Laser alignment of 2-fluorobenzaldehyde at 10 GW/cm²

Treat 2-fluorobenzaldehyde (SMILES O=Cc1ccccc1F), with the dihedral C(also bonded to C and F)–C–C–O near 180°, as a rigid rotor with polarizabilities 17.27, 13.77 and 7.15 Å³ along its principal axes of inertia a, b and c (B3LYP/def2-SVPD), in a linearly polarized, nonresonant laser. With no angular momentum about the polarization, a state is a function of the polarization's direction n = (x, y, z) in that frame. In GHz, with L = −i n×∇ on the unit sphere, rounded rotational constants, a coupling of 0.3163 per Å³·GW/cm² and an isotropic shift dropped,

H = 2.55 L_x² + 1.55 L_y² + 0.966 L_z² − 32x² − 20.9y².

Ignoring nuclear spin, bound the ground level E, the distance δ to the lowest level that is odd under n → −n, and the alignment ⟨x²⟩. All claims are about this model, not about experiment.

Bounds, including derived ones, are rounded outwards (lower ones down, upper ones up). Percentages come from the printed numbers.

Write X = x², Y = y² and Z = z², so that X + Y + Z = 1. Since ‖(iL_x − w·yz)ψ‖² ≥ 0, L_x² ≥ w(Z − Y) − w²YZ for any real w, and cyclically for the other axes. The choices w = (−1.24, 3.85, −2.87) give

2.55 L_x² ≥ −3.162(Z − Y) − 3.92088YZ,
1.55 L_y² ≥ 5.9675(X − Z) − 22.974875ZX,
0.966 L_z² ≥ −2.77242(Y − X) − 7.9568454XY,

so H ≥ U ≈ −23.2601X − 20.5104Y − 9.1295Z − 3.9209YZ − 22.9749ZX − 7.9568XY. A quadratic on a triangle is lowest at a corner, or at a stationary point of an edge or of the inside. The corners give −23.2601, −20.5104 and −9.1295, and the stationary points −24.1112 at (0.808, 0, 0.192), −24.1120 at (0.673, 0.327, 0) and −24.1122 at (0.713, 0.229, 0.058). Hence E ≥ −24.113, where the potential alone gives −32.

The table shows what each square is worth, with the other w's optimized again. If the w's add to zero, U is the local energy of the exponential of a quadratic form, as in Barta's method. Slack is the distance to the best upper bound below, −23.15605786, relative to the zero-point energy 8.84.

choice | bound | slack
all three free | −24.113 | 11%
sum zero: (−1.093, 3.9, −2.807) | −24.135 | 11%
without 2.55 L_x² | −24.37 | 14%
without 1.55 L_y² | −27.93 | 54%
without 0.966 L_z² | −25.59 | 28%

From above, |x|³ has ⟨x²⟩ = 7/9 and energy 2.516·9/5 − 32·7/9 − 20.9/9, so E ≤ −22.682, too high by 5.4% of the zero-point energy. To converge, keep the spherical harmonics of one parity up to degree J (Ritz's upper bound), and among the rest replace the potential by −32. That lowers H and leaves only degree J + 2 coupled, while higher degrees lie above 0.966(J + 4)(J + 5) − 32.

J (even, odd) | E | odd level | δ | time
0, 1 | [−29, −17] | [−25.1, −20.8] | [−9, 9] | 10 ms
2, 3 | [−23.47, −22.69] | [−23.02, −22.89] | [−0.33, 0.58] | 10 ms
4, 5 | [−23.159, −23.145] | [−22.9815, −22.9801] | [0.163, 0.179] | 10 ms
6, 7 | [−23.156069, −23.155987] | [−22.9812291, −22.9812239] | [0.174757, 0.174846] | 20 ms
8, 9 | [−23.15605809, −23.15605786] | [−22.981228517, −22.981228506] | [0.174829, 0.174830] | 20 ms

This passes the three squares at J = 2. Without the laser δ would be 2.516, so it is now 0.069 of that. E is concave in the coefficient 32 of −x², with slope −⟨x²⟩. It is at least −22.93885 at 31.7 and −23.37422 at 32.3, and at most −23.15605 midway. So (−22.93885 + 23.15605)/0.3 ≤ ⟨x²⟩ ≤ (−23.15605 + 23.37422)/0.3, and the a axis of 2-fluorobenzaldehyde has 0.7240 ≤ ⟨x²⟩ ≤ 0.7273. The last Ritz state has means (0.726, 0.159, 0.115) for (X, Y, Z), uncertified.

Gaps and ratios use the printed bounds unless stated. Intermediate decimals and uncertified values are each rounded from full precision.